Adsorption–desorption dynamics of a lattice gas with excluded distances

Each site of an infinite chain is empty (0) or holds a particle (1). There may be no pair of particles at distance 2. A configuration's weight has a factor 2 for each particle and 2 for each pair of particles at distance 1. A particle leaves at rate 1, and an empty site fills at the rate new weight/old weight. Bound the generator's gap Δ in equilibrium.

All bounds are rounded outwards (lower ones down, upper ones up). The percentage width comes from the printed bounds, as does the percentage after “at least”, which is rounded down.

Minus the generator is H = Σhᵢ, where hᵢ flips site i (the dot), and is a projector times the sum g of its two rates:
context | 0 → 1 | 1 → 0 | g
00·00 | 2 | 1 | 3
00·10 01·00 | 4 | 1 | 5
Elsewhere its value is forced.
The moves connect all fillings of 3 or more sites, so only constants are invariant.

Path coupling gives Δ ≥ κ if a one-site difference between two copies always heals faster, by κ, than it spreads. It spreads to a neighbour at the difference of that neighbour's two flip rates. The worst contexts, one for each net rate:
context | healing rate | spreading rates at offsets −2,−1,1,2 | net
0000·1001 | 5 | 2, 0, 0, 0 | 3
0001·0001 | 5 | 4, 0, 0, 0 | 1
0000·0011 | 3 | 2, 2, 0, 0 | −1
0000·0001 | 3 | 2, 2, 2, 0 | −3
0000·0000 | 3 | 2, 2, 2, 2 | −5
So it fails.

On 2 free sites (in parentheses) between fixed ones, the nonzero blocks of H are
00(00,01,10,11)00: [[4,−2,−2,0], [−1,5,0,−4], [−1,0,5,−4], [0,−1,−1,2]], characteristic polynomial x(x − 5)(x² − 11x + 26), eigenvalues 0, (11 − √17)/2, 5, (11 + √17)/2
00(00,10)01 (and 1 more with this spectrum): [[2,−2], [−1,1]], eigenvalues 0, 3
00(00,01)10 (and 3 more with this spectrum): [[4,−4], [−1,1]], eigenvalues 0, 5

On 3 free sites, the nonzero blocks of H are
00(000,001,010,011,100,110)00: [[6,−2,−2,0,−2,0], [−1,5,0,−4,0,0], [−1,0,9,−4,0,−4], [0,−1,−1,2,0,0], [−1,0,0,0,5,−4], [0,0,−1,0,−1,2]], characteristic polynomial x(x − 1)(x − 6)(x − 7)(x² − 15x + 46), eigenvalues 0, 1, (15 − √41)/2, 6, 7, …
00(000,010,100,110)01 (and 1 more with this spectrum): [[4,−2,−2,0], [−1,5,0,−4], [−1,0,5,−4], [0,−1,−1,2]], characteristic polynomial x(x − 5)(x² − 11x + 26), eigenvalues 0, (11 − √17)/2, 5, (11 + √17)/2
00(000,001,100)10 (and 1 more with this spectrum): [[6,−4,−2], [−1,1,0], [−1,0,1]], eigenvalues 0, 1, 7
00(000,100)11 (and 2 more with this spectrum): [[2,−2], [−1,1]], eigenvalues 0, 3
01(000,100)01 (and 3 more with this spectrum): [[4,−4], [−1,1]], eigenvalues 0, 5
01(000,001,100)10: [[8,−4,−4], [−1,1,0], [−1,0,1]], eigenvalues 0, 1, 9

The transfer matrix on 00, 01, 10, 11 is [[1,2,0,0], [0,0,1,4], [1,0,0,0], [0,0,1,0]]. From x⁴ − x³ − 2x − 8 = 0 its top eigenvalue is 2.185, with left vector (1, 0.9152, 1.185, 1.675) and right (1, 0.5927, 0.4576, 0.2094). Unrounded, these give P(000) = 0.1879, P(001) = 0.2227, P(010) = 0.0787, P(011) = 0.1440, P(100) = 0.2227, P(110) = 0.1440.

Upper bounds. A test function Σₓe^(ikx)uₓ gives Δ ≤ f/S, its Dirichlet form over its variance, per site. Below, [w] is 1 where the string w occurs and 0 elsewhere. For u = [0] at k = π/2, f sums probability × rate × |change|² over one direction of each move that contributes: (1→0) 0.367 × 1 × 1. S is the Fourier sum of the covariances at all distances, and both come from unrounded values. The best few distinct bounds from each length of string, with k the best multiple of π/2 or π/3 for each u:
u | mean | covariance at distance 0, 1, … | k | S | f | Δ ≤
[0] | 0.633 | 0.232, 0.00954, −0.134 | π/2 | 0.855 | 0.367 | 0.430
[00] | 0.411 | 0.242, 0.0193, −0.0826 | π/2 | 0.672 | 0.445 | 0.663
[01] | 0.223 | 0.173, −0.0496, −0.0496 | π/2 | 0.475 | 0.367 | 0.773
[001] | 0.223 | 0.173, −0.0496, −0.0496 | π/2 | 0.475 | 0.367 | 0.773
[011] | 0.144 | 0.123, −0.0207, −0.0207 | π/2 | 0.277 | 0.288 | 1.04
[1001] | 0.121 | 0.106, −0.0146, −0.0146, 0.00856 | π/2 | 0.251 | 0.242 | 0.965
Optimizing u on 3, 4, 5, 7, 9 sites (2, 3, 6, 15, 40 parameters, 0.06 s) gives Δ ≤ 0.422, 0.419, 0.3347, 0.3337, 0.3336 at k = 23π/48.

Lower bounds. Let εₘ be the least nonzero level of m consecutive terms with the worst fixed boundary. Terms more than 2 apart commute, so their products are ≥ 0, and ‖h‖ ≤ 5. Squaring the block and adding its translates, as Knabe did, then gives Δ ≥ (mεₘ − 2² × 5)/(m − 2), which no length below makes positive. More flexibly, a semidefinite program makes Σᵢⱼhᵢhⱼ/(m − |i − j|) − γΣhᵢ/m + Y⊗1 − 1⊗Y ≥ 0 on the block, where Y acts on the excited states of m − 1 terms, within each class of strings that they connect. Over all translates Y cancels and only distant products are missing, so H² ≥ γH and Δ ≥ γ.
m | largest matrix | εₘ ≥ | that boundary | unknowns in Y | γ | seconds
3 | 6 | 1 | 00…00 | 12 | fails (≈ −2.6) | 0.03
4 | 9 | 0.8575 | 00…00 | 43 | fails (≈ −2.5) | 0.04
5 | 15 | 0.7224 | 00…00 | 130 | fails (≈ −0.082) | 0.07
6 | 25 | 0.6779 | 00…00 | 371 | fails (≈ −0.054) | 0.09
7 | 40 | 0.6159 | 00…00 | 1020 | 0.316 | 0.5
8 | 64 | 0.5726 | 00…00 | 2754 | 0.3264 | 5
9 | 104 | 0.5361 | 00…00 | 7344 | 0.3281 | 72

What mattered at m = 7. Each version of that inequality is limited by a worst block state (uncertified), whose products at distance 0, 1, … add up to about the best γ, in units of its energy. With Y = 0 it has 18, ≈0, 32, <1, 32, ≈0, 18% of its energy on successive terms, whereas Y forces equal shares.
version | % of its energy in the leading contexts | products by distance | γ
Y = 0 | 00·10: 43, 01·00: 43, 00·00: 14 | 4.706, −0.057, −5.901, 0.040, 0.498, ≈0, ≈0 | none
no products beyond distance 2 | 00·10: 40, 01·00: 40, 00·00: 20 | 4.585, −0.037, −5.576 | none
full | 00·10: 37, 01·00: 37, 00·00: 26 | 4.492, −0.067, −4.657, 0.030, 0.518, 0.001, 0.001 | 0.316

So 0.3281 ≤ Δ ≤ 0.3336, a width of 1.6% of the upper bound. The level ε₉ exceeds Δ by at least 60%.